Comparing two shapes by bounds, starting from 6 electrons in 6 orbitals of triplet oxyallyl with its O–C2 bond stretched to 1.45 Å

Triplet oxyallyl (C₃H₄O, SMILES O=C([CH2])[CH2], with its heavy atoms numbered from the left), with its O–C2 bond stretched from 1.25 to 1.45 Å. Bond lengths in Å: C4–H8 1.07. We keep 6 electrons in 6 localized ROHF/6-31G* orbitals of the triplet, and freeze the other 24. Filled in the mean field: 1 = σ(C4–H8), 2 = σ(O–C2). Half filled: 3 = p(O), 4 = p(C3) − p(C4). Empty: 5 = σ*(O–C2), 6 = σ*(C4–H8).
H = Σ h_pq E_pq + ½ Σ (pq|rs) (E_pq E_rs − δ_qr E_ps), where E_pq = a†_p↑ a_q↑ + a†_p↓ a_q↓. It is defined by these rounded integrals, in millihartree, with h_pq = h_qp and (pq|rs) = (qp|rs) = (rs|pq). Any others are small, and are set to zero.
h11 = −2344, h22 = −2979, h33 = −2284, h44 = −1662, h55 = −1915, h66 = −1423, h12 = 35, h15 = −11, h16 = −144, h25 = −129, h26 = −21, h34 = −89, h56 = −64
(11|11) = 705, (11|22) = 205, (11|33) = 189, (11|44) = 335, (11|55) = 228, (11|66) = 649, (22|22) = 812, (22|33) = 595, (22|44) = 248, (22|55) = 697, (22|66) = 210, (33|33) = 672, (33|44) = 224, (33|55) = 527, (33|66) = 192, (44|44) = 376, (44|55) = 269, (44|66) = 328, (55|55) = 674, (55|66) = 230, (66|66) = 651
(14|14) = 20, (15|15) = 4, (16|16) = 156, (23|23) = 44, (25|25) = 183, (34|34) = 21, (35|35) = 24, (46|46) = 13
(11|12) = 10, (11|15) = −32, (11|16) = 7, (11|25) = −31, (11|26) = −13, (11|34) = 48, (11|56) = −14, (22|12) = −7, (22|15) = 20, (22|16) = 31, (22|25) = 86, (22|26) = 26, (22|56) = 7, (33|15) = 13, (33|16) = 26, (33|25) = 153, (33|26) = 17, (33|56) = 10, (44|15) = −5, (44|16) = 57, (44|25) = −36, (44|56) = −8, (55|12) = −9, (55|15) = 19, (55|16) = 35, (55|25) = 18, (55|26) = 20, (66|12) = 9, (66|15) = −27, (66|16) = −12, (66|25) = −30, (66|26) = −13, (66|34) = 47, (66|56) = −13
(12|16) = −5, (12|25) = 6, (13|14) = 7, (13|46) = 5, (14|36) = 5, (14|46) = 14, (16|25) = −6, (16|26) = 5, (16|34) = 16, (16|56) = −11, (23|35) = 29, (25|26) = 6, (25|56) = 10, (36|46) = 4

H′ is for the same electrons at another shape. Triplet oxyallyl (C₃H₄O, SMILES O=C([CH2])[CH2], with its heavy atoms numbered from the left), with its O–C2 bond stretched from 1.25 to 2.05 Å. Bond lengths in Å: C4–H8 1.07. The orbitals are named as before.
H′ has the same form, plus the constant −1165 for the change in the energy of the nuclei and frozen electrons:
h11 = −2277, h22 = −2236, h33 = −2149, h44 = −1570, h55 = −1818, h66 = −1345, h12 = 26, h15 = 2, h16 = −126, h25 = −137, h26 = −15, h34 = −21, h56 = −74
(11|11) = 701, (11|22) = 185, (11|33) = 145, (11|44) = 337, (11|55) = 228, (11|66) = 646, (22|22) = 584, (22|33) = 562, (22|44) = 217, (22|55) = 521, (22|66) = 186, (33|33) = 805, (33|44) = 170, (33|55) = 452, (33|66) = 147, (44|44) = 376, (44|55) = 261, (44|66) = 327, (55|55) = 567, (55|66) = 226, (66|66) = 650
(14|14) = 21, (15|15) = 7, (16|16) = 155, (23|23) = 29, (25|25) = 178, (26|26) = 4, (35|35) = 17, (46|46) = 13, (56|56) = 4
(11|12) = 16, (11|15) = −45, (11|16) = 9, (11|25) = −44, (11|26) = −22, (11|34) = 11, (11|56) = −20, (22|12) = −9, (22|15) = 22, (22|16) = 25, (22|25) = 83, (22|26) = 26, (22|56) = 11, (33|15) = 16, (33|16) = 17, (33|25) = 199, (33|26) = 30, (33|56) = 20, (44|15) = −7, (44|16) = 56, (44|25) = −50, (44|26) = −4, (44|56) = −12, (55|12) = −15, (55|15) = 25, (55|16) = 34, (55|25) = −27, (55|26) = 18, (66|12) = 15, (66|15) = −39, (66|16) = −15, (66|25) = −41, (66|26) = −22, (66|34) = 11, (66|56) = −18
(12|16) = −9, (12|25) = 10, (14|46) = 14, (15|16) = −4, (15|25) = −4, (16|25) = −8, (16|26) = 8, (16|34) = 4, (16|56) = −15, (23|35) = 21, (25|26) = 11, (25|56) = 14

What does the change of shape cost in the lowest triplet level? Bound it from both sides. The answer is for these Hamiltonians, not the real molecule. The exact low levels and their states were computed first, by diagonalization. No proof relies on them, but they were used to pose the problem, and help to choose where to start, which bounds to try or keep and when to stop. A ket such as |u2ud0u⟩ is the normalized, spin-adapted configuration with those occupations n1, n2, …, where u and d are single electrons that raise and lower the running spin by ½ (Condon–Shortley phases, creators in orbital order). Numbers are shown rounded, so 0.00 need not be exactly zero, and bounds are rounded outwards. Any number whose inputs aren't all shown comes from unrounded values, and a list of the lowest or largest may stop within a tie.

Setting up
E₁ ≤ E₂ ≤ … are the levels of H on the 189 triplet configurations of 6 electrons.
Measure energies from ⟨22uu00|H|22uu00⟩ = −9382. The mean field of |22uu00⟩, F_pq = h_pq + Σ_r n_r [(pq|rr) − ½(pr|rq)], has F11 = −715, F22 = −936, F33 = −210.5, F44 = −114.5, F55 = 532, F66 = 652.5, F12 = 38 and F56 = −82, with the rest at most 2.5 in size.
The lowest diagonal energies:
  |22uu00⟩ at 0
  ⟨u2u200|H|u2u200⟩ = F44 − F11 + ½(44|44) − (11|44) + ½(14|14) + ½(34|34) = −114.5 + 715 + ½·376 − 335 + ½·20 + ½·21 = 474
  ⟨2u2u00|H|2u2u00⟩ = F33 − F22 + ½(33|33) − (22|33) + ½(23|23) + ½(34|34) = −210.5 + 936 + ½·672 − 595 + ½·44 + ½·21 = 499 (σ(O–C2) → p(O))
  |22u0u0⟩ at 564
E′₁ ≤ E′₂ ≤ … are the levels of H′ on the 189 triplet configurations of 6 electrons. In the working for a level of H′, every H and integral refers to H′. The mean field of |22uu00⟩ in H′ has F11 = −734.5, F22 = −517.5, F33 = −191.5, F44 = −125, F55 = 199.5, F66 = 627.5, F12 = 33 and F56 = −91, with the rest at most 3.5 in size.
The lowest diagonal energies:
  |22uu00⟩ at 139
  ⟨2u2u00|H′|2u2u00⟩ = 139 + F33 − F22 + ½(33|33) − (22|33) + ½(23|23) = 139 − 191.5 + 517.5 + ½·805 − 562 + ½·29 = 320 (σ(O–C2) → p(O))
  ⟨2uudu0|H′|2uudu0⟩ = 139 + F55 − F22 − (22|55) − ½(23|23) + (1/6)(25|25) − ⅓(35|35) = 139 + 199.5 + 517.5 − 521 − ½·29 + (1/6)·178 − ⅓·17 = 344.5 (σ(O–C2) → σ*(O–C2))

Second-order estimates
A configuration with coupling r that lies Δ higher should lower a state by the gain √(Δ²/4 + r²) − Δ/2 ≈ r²/Δ. Summed gains give estimates but prove nothing:
  E₁ from |22uu00⟩: 0 − 17 for |20uu20⟩ (r = 183, Δ = 2000) − 13 for |02uu02⟩ (r = 156, Δ = 1807) − 1.1 for |2uduu0⟩ (r = −32.5, Δ = 939) − 0.76 for the rest = −32
  E′₁ from |22uu00⟩: 139 − 36 for |20uu20⟩ (r = 178, Δ = 857) − 13 for |02uu02⟩ (r = 155, Δ = 1801) − 1.9 for |2uduu0⟩ (r = −25, Δ = 328.5) − 1.1 for the rest = 87

A lower bound on E′₂
Bounds on E′₂, E′₃, E′₄ and E′₅ were sought with four model spaces from a greedy search, and the one below was picked for a wide gap, favouring fewer states to follow. Gershgorin's theorem, with positive weights w, comes from a square (w_g c_f ± w_f c_g)² in the amplitudes of each two coupled configurations. Outside a chosen model space, it puts H above the diagonal matrix G_f = H_ff − R_f/w_f, with R_f = Σ |H_fg| w_g over the others outside. If the model space has m configurations, then by min-max level m + 1 is at least the lowest row G_f.
Take |22uu00⟩ as the model space. Equal weights give:
  |2u2u00⟩: 320 − (155 to |0u2u02⟩ + 102 to |202uu0⟩ + 33 to |u22u00⟩ + 157 to 22 others) = −127
  |2uudu0⟩: 344.5 − (155 to |0uudu2⟩ + 100 to |2uud0u⟩ + 92 to |2uuud0⟩ + 304.4 to 43 others) = −307
  |2uuud0⟩: 572 − (155 to |0uuud2⟩ + 143 to |20uu20⟩ + 131 to |2uduu0⟩ + 379 to 32 others) = −236
The other 185 rows are at least −232. So E′₂ ≥ −307. No weights can lift every row above a configuration's second-order energy, the lowest root of t = H_ff − Σ H_fg²/(H_gg − t), since each neighbour g needs w_g ≥ |H_fg| w_f/(H_gg − t). The lowest root, for |2uudu0⟩, is t = 344.5 − 92²/(572 − t) − 155²/(2146.5 − t) − 100²/(1086 − t) − … = 274. The true limit for weights is 202 (computed), the lowest level outside the model space if every coupling is made negative. To reach a target t, start at w = 1 and keep raising each weight to the first whole number above R_f/(H_ff − t).
Take the target t = 190, which bisection finds to be the highest multiple of 10 that weights of up to 99 reach. 17 rows fall short, the worst needing 447/130 = 3.4 for |2u2u00⟩, 651/154.5 = 4.2 for |2uudu0⟩ and 699/277.5 = 2.5 for |2uduu0⟩. The weights settle at 42 for |2uudu0⟩; 29 for |2uduu0⟩ and |2uuud0⟩; 12 for |20uu20⟩; 8 for |2u2u00⟩; 7 for |2uud0u⟩; 2 to 6 for 54 more; 1 elsewhere. For example:
  |2uudu0⟩: 344.5 − (92·29 to |2uuud0⟩ + 46·29 to |2uduu0⟩ + 2453 to 44 others)/42 = 191
  |2uuud0⟩: 572 − (92·42 to |2uudu0⟩ + 131·29 to |2uduu0⟩ + 3237 to 33 others)/29 = 196
So E′₂ ≥ 190.

A trial state for E′₁
Let ψ be the normalized lowest state in a trial space of selected configurations, with the mean μ (an upper bound), the residual r = (H − μ)ψ and the variance σ² = |r|². Select |22uu00⟩. Then μ = 139.0 and σ² = 57500. If the first level is E and the second is at least β > μ, then ⟨(H − E)(H − β)⟩ ≥ 0 gives Temple's bound E ≥ μ − σ²/(β − μ), whose last term is the loss. With β = 190, E′₁ ≥ 139.0 − 57500/51 = −990.

A lower bound on E₂
Bounds on E₂, E₃, E₄ and E₅ were sought with four model spaces from a greedy search, and the one below was picked for a wide gap, favouring fewer states to follow.
Take |22uu00⟩ as the model space. Equal weights give:
  |u2u200⟩: 474 − (183 to |u0u220⟩ + 44 to |02u20u⟩ + 41 to |u22u00⟩ + 234 to 19 others) = −28
  |2u2u00⟩: 499 − (156 to |0u2u02⟩ + 50 to |202uu0⟩ + 38 to |u22u00⟩ + 167 to 19 others) = 88
  |u22u00⟩: 652 − (193 to |uu2ud0⟩ + 183 to |u02u20⟩ + 118 to |ud2uu0⟩ + 354 to 18 others) = −196
The other 185 rows are at least −3. So E₂ ≥ −196. The lowest root, for |u2u200⟩, is t = 474 − 183²/(2474 − t) − 41²/(652 − t) − 38²/(750 − t) − … = 439. The true limit for weights is 421 (computed).
Take the target t = 350, which bisection finds to be the highest multiple of 50 that weights of up to 20 reach. 16 rows fall short, the worst needing 502/124 = 4.05 for |u2u200⟩, 411/149 = 2.8 for |2u2u00⟩ and 848/302 = 2.8 for |u22u00⟩. The weights settle at 7 for |u2u200⟩; 6 for |u22u00⟩; 5 for |2u2u00⟩; 4 for |220uu0⟩; 3 for |22u0u0⟩ and |22u00u⟩; 2 for 12 more; 1 elsewhere. For example:
  |u2u200⟩: 474 − (41·6 to |u22u00⟩ + 183 to |u0u220⟩ + 349 to 20 others)/7 = 363
  |u22u00⟩: 652 − (193·2 to |uu2ud0⟩ + 41·7 to |u2u200⟩ + 894 to 19 others)/6 = 391
So E₂ ≥ 350.

A trial state for E₁
Select |22uu00⟩. Then μ = 0.0 and σ² = 59700. With β = 350, E₁ ≥ 0.0 − 59700/350 = −171. From here, aim for a window of at most 5 on E′₁ − E₁.

Now E′₁ − E₁ lies in [−990, 310], whose width has 1129 from E′₁ and 171 from E₁.

Improving the trial state for E′₁
Each addition cancels its share of σ², but brings new residuals.
Candidates to add:
  |2uduu0⟩: r = −25, Δ = 328.5, gain 1.9, share 1%
  |20uu20⟩ (σ(O–C2)² → σ*(O–C2)²): r = 178, Δ = 857, gain 36, share 55%
  |02uu02⟩ (σ(C4–H8)² → σ*(C4–H8)²): r = 155, Δ = 1801, gain 13, share 42%
This step's goal is to bring the window on E′₁ below 2.3. Steps of up to three configurations were tried, but the best of each size falls short of that, so settle for a smaller one. Add |20uu20⟩ and |02uu02⟩, the best two of these for the window. Then μ = 91.0 and σ² = 6270. So E′₁ ≥ 91.0 − 6270/99.0 = 27.

Now E′₁ − E₁ lies in [27, 262], whose width has 64 from E′₁ and 171 from E₁.

Improving the trial state for E₁
Candidates to add:
  |2uduu0⟩: r = −32.5, Δ = 939, gain 1.1, share 2%
  |20uu20⟩ (σ(O–C2)² → σ*(O–C2)²): r = 183, Δ = 2000, gain 17, share 56%
  |02uu02⟩ (σ(C4–H8)² → σ*(C4–H8)²): r = 156, Δ = 1807, gain 13, share 41%
This step's goal is to bring the window on E₁ below 2.3. Steps of up to three configurations were tried, but the best of each size falls short of that, so settle for a smaller one. Add |20uu20⟩ and |02uu02⟩, the best two of these for the window. Then μ = −29.7 and σ² = 3520. So E₁ ≥ −29.75 − 3520/380 = −39.1.

Now E′₁ − E₁ lies in [56.7, 130.1], whose width has 64 from E′₁ and 9.4 from E₁.

Improving the trial state for E′₁
Candidates to add:
  |2uuud0⟩: r = 0.192·143 + 0.978·8.1 = 35.4, Δ = 481, gain 2.6, share 20%
  |2uudu0⟩: r = 0.19·51 + 0.978·2.9 = 12.53, Δ = 254, gain 0.62, share 3%
  |20uuud⟩ (σ(O–C2)² → σ*(O–C2) σ*(C4–H8)): r = 0.19·118 + 0.978·13 = 35, Δ = 1492, gain 0.82, share 20%
  |20uudu⟩: r = −0.192·83.3 − 0.978·9.0 = −24.8, Δ = 1499, gain 0.41, share 10%
  |u2ud0u⟩: r = −0.978·14.7 − 0.082·4.1 = −14.7, Δ = 813, gain 0.27, share 3%
  |uduu02⟩: r = −0.978·11.3 − 0.082·55 = −15.6, Δ = 1885, gain 0.13, share 4%
  |00uu22⟩ (σ(C4–H8)² σ(O–C2)² → σ*(O–C2)² σ*(C4–H8)²): r = −0.192·155 − 0.082·178 = −44.4, Δ = 2708, gain 0.73, share 31%
This step's goal is to bring the window on E′₁ below 2.3. Steps of up to six configurations were tried, but the best of each size falls short of that, so settle for a smaller one. Add |2uuud0⟩, |20uuud⟩, |20uudu⟩ and |00uu22⟩, the best four of these for the window. Then μ = 86.2 and σ² = 1860. So E′₁ ≥ 86.2 − 1864/104 = 68.2. Choosing by gain gives μ = 86.47, σ² = 2514, E′₁ ≥ 62.1.
The largest |r| are 22 on |2uduu0⟩, 17 on |uduu02⟩ and 16 on |0uuud2⟩. Totals above each cut:
  above 20: one configuration, gain 1.3, share 26%
  above 10: five configurations, gain 1.9, share 72%
  above 5: 13 configurations, gain 2.3, share 93%
  above 3: 19 configurations, gain 2.4, share 97%
This step's goal is to bring the window on E′₁ below 2.3. Of the cuts on |r| that were tried (20, 10 and 5), take the highest that meets the goal. Add all above 5, and then any whose new residuals are above it, which takes the trial space from seven to 25 configurations. Then μ = 83.33 and σ² = 116. So E′₁ ≥ 83.33 − 116/107 = 82.24.

Now E′₁ − E₁ lies in [111.94, 122.43], whose width has 1.09 from E′₁ and 9.4 from E₁.

Improving the trial state for E₁
Candidates to add:
  |2uuud0⟩ (σ(O–C2) → σ*(O–C2)): r = 0.992·13.9 + 0.089·98 = 22.5, Δ = 1043, gain 0.49, share 14%
  |2uduu0⟩: r = −0.9924·32.53 + 0.0895·19.1 = −30.57, Δ = 969, gain 0.96, share 27%
  |20uuud⟩: r = 0.089·104 + 0.992·6.9 = 16, Δ = 2496, gain 0.10, share 7%
  |u2ud0u⟩: r = −0.992·13.9 − 0.084·6.9 = −14.4, Δ = 828, gain 0.25, share 6%
  |00uu22⟩ (σ(C4–H8)² σ(O–C2)² → σ*(O–C2)² σ*(C4–H8)²): r = −0.0843·183 − 0.0895·156 = −29.4, Δ = 3833, gain 0.225, share 25%
This step's goal is to bring the window on E₁ below 3.6. Steps of fewer configurations were tried first, but the best of each size falls short of that. Add |2uuud0⟩, |2uduu0⟩ and |00uu22⟩, the best three of these for the window. Then μ = −31.63 and σ² = 1320. So E₁ ≥ −31.63 − 1320/382 = −35.09. Choosing by gain gives μ = −31.651, σ² = 2003.5, E₁ ≥ −36.91.

Result
The states that were shown but not kept give E₁ ≤ −31.65.
E′₁ lies in [82.24, 83.33] and E₁ lies in [−35.09, −31.65]. So the change in energy, E′₁ − E₁, is between 82.24 + 31.65 = 113.89 and 83.33 + 35.09 = 118.42, or in [299, 311] kJ/mol. Diagonalization gives E′₁ − E₁ = 115.8 (computed). The diagonal energies of |22uu00⟩ in H′ and |22uu00⟩ in H alone give 139, which is too high by at least 20.